Handy–Bessis bounds for the potential 2r + 0.25r³ (three dimensions, ℓ = 0)

A particle in three dimensions has H = ½p² + V(r), with V = 2r + 0.25r³ and ħ = m = 1. Its angular momentum is ℓ = 0. Bound the lowest level of this sector, E₀.

Bounds, including derived ones, are rounded outwards (lower ones down, upper ones up). Widths and widening factors come from the printed numbers.

The reduced radial function u obeys −0.5u″ + Uu = Eu, with U = V, and vanishes at the origin like r. The lowest state has no node, so μₜ = ∫rᵗ Gu dr, with G = r, are the moments of a positive measure. For a test function Gh, (H − E)Gh = GR with
  R = −0.5h″ − r⁻¹h′ + (0.25r³ + 2r − E)h.
At E = E₀, ∫GRu dr = 0. Taking h = rᵗ gives
  0.25μₜ₊₃ + 2μₜ₊₁ − Eμₜ − 0.5t(t + 1)μₜ₋₂ = 0
With μ₀ = 1, in terms of E, μ₁, μ₋₁ and μ₂,
  μ₃ = 4E − 8μ₁
  μ₄ = 4Eμ₁ + 4μ₋₁ − 8μ₂
  μ₅ = 12 − 32E + 64μ₁ + 4Eμ₂
  μ₆ = 16E² + 24μ₁ − 64Eμ₁ − 32μ₋₁ + 64μ₂

Their Hankel matrix must be positive, also when weighted by r⁻¹. For instance,
  μ₁μ₃ − μ₂² = 4Eμ₁ − 8μ₁² − μ₂² ≥ 0
  μ₂μ₄ − μ₃² = −16E² + 64Eμ₁ − 64μ₁² + 4Eμ₁μ₂ − 8μ₂² + 4μ₂μ₋₁ ≥ 0
Where that fails, some h has R > 0, which the integral above forbids at E₀. At E = 2.7,
  h = r³ + 20r² − 100r + 120
  h′ = 3r² + 40r − 100
  h″ = 6r + 40
  R = 0.25r⁶ + 5r⁵ − 23r⁴ + 67.3r³ − 254r² + 504r − 384 + 100r⁻¹
R is positive for r > 0, with minimum 3.5 at r ≈ 2.10. As h > 0 too, the local energy E + R/h exceeds E, and E₀ > 2.7 (Barta).
At E = 3.8,
  h = r⁵ + 200r⁴ − 1200r³ + 2100r² − 150r − 1680
  h′ = 5r⁴ + 800r³ − 3600r² + 4200r − 150
  h″ = 20r³ + 2400r² − 7200r + 4200
  R = 0.25r⁸ + 50r⁷ − 298r⁶ + 921.2r⁵ − 3197.5r⁴ + 8325r³ − 10280r² + 4410r + 84 + 150r⁻¹
R is positive for r > 0, with minimum 13 at r ≈ 1.33. Here h changes sign at r ≈ 1.86. Kept only where h < 0, so that hR < 0, the test function is a trial state of energy below E, so E₀ < 3.8.
The table has the best bounds found as more moments are used, each with an exactly checked h. Diagonalization guides the search for E. The interval's width is relative to the first excitation energy in this sector, E₁ − E₀ ≈ 3.19.

moments up to | matrix size | E₀ | width | seconds
r⁴ | 3 | none | — | 0.08
r⁶ | 4 | ≥ 2.83 | — | 0.02
r⁸ | 5 | [3.18, 3.63] | 0.14 | 0.03
r¹⁰ | 6 | [3.193, 3.277] | 0.026 | 0.04
r¹² | 7 | [3.2560, 3.2631] | 0.0022 | 0.04
r¹⁴ | 8 | [3.25825, 3.2591] | 2.7×10⁻⁴ | 0.05
r¹⁶ | 9 | [3.25832, 3.258444] | 3.9×10⁻⁵ | 0.06
r²⁰ | 11 | [3.2584294, 3.2584313] | 6.0×10⁻⁷ | 0.09
r²⁴ | 13 | [3.25843070, 3.25843073] | 9.4×10⁻⁹ | 0.2

With moments up to r¹⁰: leaving out the matrix weighted by r⁻¹ widens the interval to [3.192, 3.281], by a factor of 1.06. Any positive factor may multiply both the measure and the test function, which changes the recursion. With moments up to r¹⁰, and factors scaled to the diagonalized state's size:

factor | E₀ | width
exp(−0.7r) | [3.249, 3.275] | 0.0082
exp(−2r) | [3.246, 3.2622] | 0.0051
exp(−4r) | [3.249, 3.265] | 0.0050
exp(−0.3r²) | [3.2552, 3.25875] | 0.0011
exp(−r²) | [3.25832, 3.2593] | 3.1×10⁻⁴
exp(−2r²) | ≤ 3.36 | —

With the factor exp(−r²),
  R = −0.5h″ + (2r − r⁻¹)h′ + (0.25r³ − 2r² + 2r + 3 − E)h
  0.25μₜ₊₃ − 2μₜ₊₂ + 2μₜ₊₁ + [(2t + 3) − E]μₜ − 0.5t(t + 1)μₜ₋₂ = 0
At E = 3.255,
  h = r⁵ − 3.7r⁴ + 8.5r³ − 2r² − 0.16r + 33.1
  h′ = 5r⁴ − 14.8r³ + 25.5r² − 4r − 0.16
  h″ = 20r³ − 44.4r² + 51r − 4
  R = 0.25r⁸ − 2.925r⁷ + 11.525r⁶ − 15.155r⁵ − 7.6965r⁴ + 38.4275r³ − 37.01r² + 14.9208r − 2.4405 + 0.16r⁻¹
R is positive for r > 0, with minimum 0.011 at r ≈ 0.736. Also h > 0, so E₀ > 3.255.
At E = 3.28,
  h = r⁵ + 100r⁴ − 700r³ + 170r² − 50r − 4200
  h′ = 5r⁴ + 400r³ − 2100r² + 340r − 50
  h″ = 20r³ + 1200r² − 4200r + 340
  R = 0.25r⁸ + 23r⁷ − 373r⁶ + 1652.22r⁵ − 980.5r⁴ − 4629r³ + 7932.4r² − 4286r + 666 + 50r⁻¹
R is positive for r > 0, with minimum 11 at r ≈ 0.522. Here h changes sign at r ≈ 6.48, so E₀ < 3.28.

moments up to | E₀ with this factor | width | seconds
r⁴ | none | — | 0.09
r⁶ | [1.1, 3.42] | 0.73 | 0.05
r⁸ | [3.2562, 3.273] | 0.0053 | 0.03
r¹⁰ | [3.25832, 3.2593] | 3.1×10⁻⁴ | 0.03
r¹² | [3.2584273, 3.258460] | 1.0×10⁻⁵ | 0.04
r¹⁴ | [3.2584301, 3.25843096] | 2.7×10⁻⁷ | 0.05

Together, these bounds put E₀ in [3.25843070, 3.25843073]. E₀ is concave in the coefficient of r³ in V, with slope ⟨r³⟩. The same method gives E₀ ≥ 3.1934789 at 0.19 and E₀ ≥ 3.3193318 at 0.31. The chords to E₀ ≤ 3.25843073 at 0.25 put ⟨r³⟩ in [1.015, 1.083], and diagonalization gives 1.047.

Perturbation theory about the Coulomb potential −2/r, whose lowest state is r exp(−2r), multiplies that state by 1 + h₁ + h₂ + …, with
  h₁ = (384r − 111r² − 10r³ − 6r⁴)/192
  h₂ = (32854815r² − 21534870r³ + 1965390r⁴ − 218064r⁵ + 461440r⁶ + 45120r⁷ + 10080r⁸)/20643840
Its partial sums, of the terms as rounded, compare with the best bounds on E₀ as follows.

order | energy term | sum | (sum − nearer bound)/(E₁ − E₀)
0 and 1 | 239/64 ≈ 3.734 | 3.734 | 0.15
2 | ≈ −0.775 | 2.959 | −0.094
3 | ≈ 0.797 | 3.756 | 0.16
4 | ≈ −4.912 | −1.156 | −1.4
5 | ≈ 75.964 | 74.808 | 22

Let E* be the lowest level for ℓ = 1. With test functions r² exp(−r²) h,
  R = −0.5h″ + (2r − 2r⁻¹)h′ + (0.25r³ − 2r² + 2r + 5 − E)h
  0.25μₜ₊₃ − 2μₜ₊₂ + 2μₜ₊₁ + [(2t + 5) − E]μₜ − 0.5t(t + 3)μₜ₋₂ = 0
  μ₃ = −20 + 4E − 8μ₁ + 8μ₂
  μ₄ = −160 + 32E − 92μ₁ + 4Eμ₁ + 8μ₋₁ + 56μ₂
  μ₅ = −1100 + 224E − 672μ₁ + 32Eμ₁ + 64μ₋₁ + 348μ₂ + 4Eμ₂
At E = 4.927,
  h = r⁵ − 3.5r⁴ + 8r³ − 0.3r² − 0.1r + 34.5
  h′ = 5r⁴ − 14r³ + 24r² − 0.6r − 0.1
  h″ = 20r³ − 42r² + 48r − 0.6
  R = 0.25r⁸ − 2.875r⁷ + 11r⁶ − 13.002r⁵ − 11.6805r⁴ + 36.809r³ − 21.4219r² − 3.2073r + 4.0185 + 0.2r⁻¹
R is positive for r > 0, with minimum 0.073 at r ≈ 0.908. Also h > 0, so E* > 4.927.
At E = 4.956,
  h = r⁵ − 6r⁴ − 10r² − 4r − 100
  h′ = 5r⁴ − 24r³ − 20r − 4
  h″ = 20r³ − 72r² − 20
  R = 0.25r⁸ − 3.5r⁷ + 14r⁶ − 4.456r⁵ − 29.264r⁴ − 57r³ + 235.56r² − 208.176r + 45.6 + 8r⁻¹
R is positive for r > 0, with minimum 0.16 at r ≈ 0.809. Here h changes sign at r ≈ 6.33, so E* < 4.956.
Moments up to r¹⁴ put E* in [4.93570184, 4.93570215], and E* − E₀ in [1.67727111, 1.67727145].